Bound states of a waveguide link with two leads

· · · · · A ·
· ↑ · · B C ·
· D E · F G H
I J K L M N ·
↓ · · · O · ·

A to O are unit squares. Each arrow continues its row or column to infinity. With hard walls, bound the eigenvalues λₙ of −∇² below the continuum.

Bounds are rounded outwards (lower ones down, upper ones up). Gaps and binding energies come from the printed numbers.

The leads are 1 wide, so the continuum's edge is π² = 9.869604. Cutting off the leads and separating these pieces, with Neumann conditions on all sides that aren't entirely wall, can only lower any level that lies below the edge:

piece | size | hard on | levels/π²
A | 1×1 | left, right, top | too high: 1 + (1/2)² = 5/4
BC, DE | 2×1 | left, right | (1/2)² + 0 = 1/4; too high: 1 + 0 = 1
FG | 2×1 | left | (1/4)² + 0 = 1/16; (3/4)² + 0 = 9/16; too high: (1/4)² + 1 = 17/16
H | 1×1 | right, bottom, top | too high: (1/2)² + 1 = 5/4
I | 1×1 | left, top | (1/2)² + (1/2)² = 1/2; too high: (1/2)² + (3/2)² = 5/2
JK | 2×1 | bottom | 0 + (1/2)² = 1/4; (1/2)² + (1/2)² = 1/2; too high: 1 + (1/2)² = 5/4
L | 1×1 | bottom, top | too high: 0 + 1 = 1
MN | 2×1 | right | (1/4)² + 0 = 1/16; (3/4)² + 0 = 9/16; too high: (1/4)² + 1 = 17/16
O | 1×1 | left, right, bottom | too high: 1 + (1/2)² = 5/4

With nine values below 1, at most nine levels lie there. Hard walls around BCFGMN (2×3, with 13/36 and 25/36) and DEJK (2×2, with 1/2) prove at least three.

Cut each lead off. A hard wall at the cut raises the levels. A Robin wall with the coefficient κ = √(t − ε), where t is that lead's threshold, can only lower any level that lies below the energy ε. With ε at the edge, finite elements (Lehmann–Goerisch from below, Ritz from above) bracket the count:

lead kept, in widths | Robin levels ≥ | hard levels ≤ | count | time
0 | 3.073, 4.057, 5.795, 7.993, 8.279, 8.855, 9.908 | 3.074, 4.501, 5.797, 8.296, 9.563, 9.944 | 5 to 6 | 0.8 s
1/2 | 3.073, 4.283, 5.796, 8.277, 8.637, 9.147, 9.909 | 3.074, 4.320, 5.797, 8.289, 9.109, 9.791, 9.989 | 6 | 0.8 s
3/2 | 3.073, 4.301, 5.796, 8.283, 8.814, 9.295, 9.909 | 3.074, 4.302, 5.797, 8.285, 8.876, 9.421, 9.924 | 6 | 0.9 s

Putting ε at each level gives the lower bounds below, and trial tails that decay at the rate κ give the upper ones. Binding is the edge minus the upper bound.

n | κ | lower | upper | binding/edge | gap/binding
1 | 2.606 | 3.07334 | 3.07338 | 68.9% | 0.00059%
2 | 2.359 | 4.30145 | 4.30150 | 56.4% | 0.00090%
3 | 2.018 | 5.79631 | 5.79637 | 41.3% | 0.0015%
4 | 1.259 | 8.28376 | 8.28388 | 16.1% | 0.0076%
5 | 1.012 | 8.84386 | 8.84405 | 10.4% | 0.019%
6 | 0.7219 | 9.34805 | 9.34823 | 5.28% | 0.035%

So exactly six levels lie below the edge. The maps give the trial probabilities in percent (uncertified), with the sign of ψ, or ± where both signs matter.

n = 1, with under 1% in the leads:
 ·  ·  ·  ·  · <1  ·
 ·  ·  ·  ·  8 10  ·
 · <1 <1  · 25 32  1
<1 <1 <1 <1 14 10  ·
 ·  ·  ·  · <1  ·  ·

n = 2, with 1% in the leads:
  ·   ·   ·   ·   ·  <1   ·
  ·   ·   ·   ·  <1  <1   ·
  · +26 +21   ·  <1  <1  <1
 +1 +26 +24  +1  <1  <1   ·
  ·   ·   ·   ·  <1   ·   ·

n = 3, with under 1% in the leads:
  ·   ·   ·   ·   ·  −1   ·
  ·   ·   ·   · −13 −21   ·
  ·  <1  <1   ·  ±7  ±8  <1
 <1  <1  <1  +3 +34 +10   ·
  ·   ·   ·   ·  +3   ·   ·

n = 4, with under 1% in the leads:
  ·   ·   ·   ·   ·  −1   ·
  ·   ·   ·   · −12  −8   ·
  ·  +1  <1   ·  ±4 +29  +5
 +1  +1  −2  −7 −18  +8   ·
  ·   ·   ·   ·  −3   ·   ·

n = 5, with 15% in the leads (rounding makes the sum 98%):
  ·   ·   ·   ·   ·  <1   ·
  ·   ·   ·   ·  <1  <1   ·
  ·  ±2  −7   ·  <1  −2  <1
+35 +23 −11  −2  +1  <1   ·
  ·   ·   ·   ·  <1   ·   ·

n = 6, with 25% in the leads:
  ·   ·   ·   ·   ·  <1   ·
  ·   ·   ·   ·  +1  <1   ·
  · +31  ±4   ·  +1  −2  −1
 −4  −3 −22  −6  <1  <1   ·
  ·   ·   ·   ·  <1   ·   ·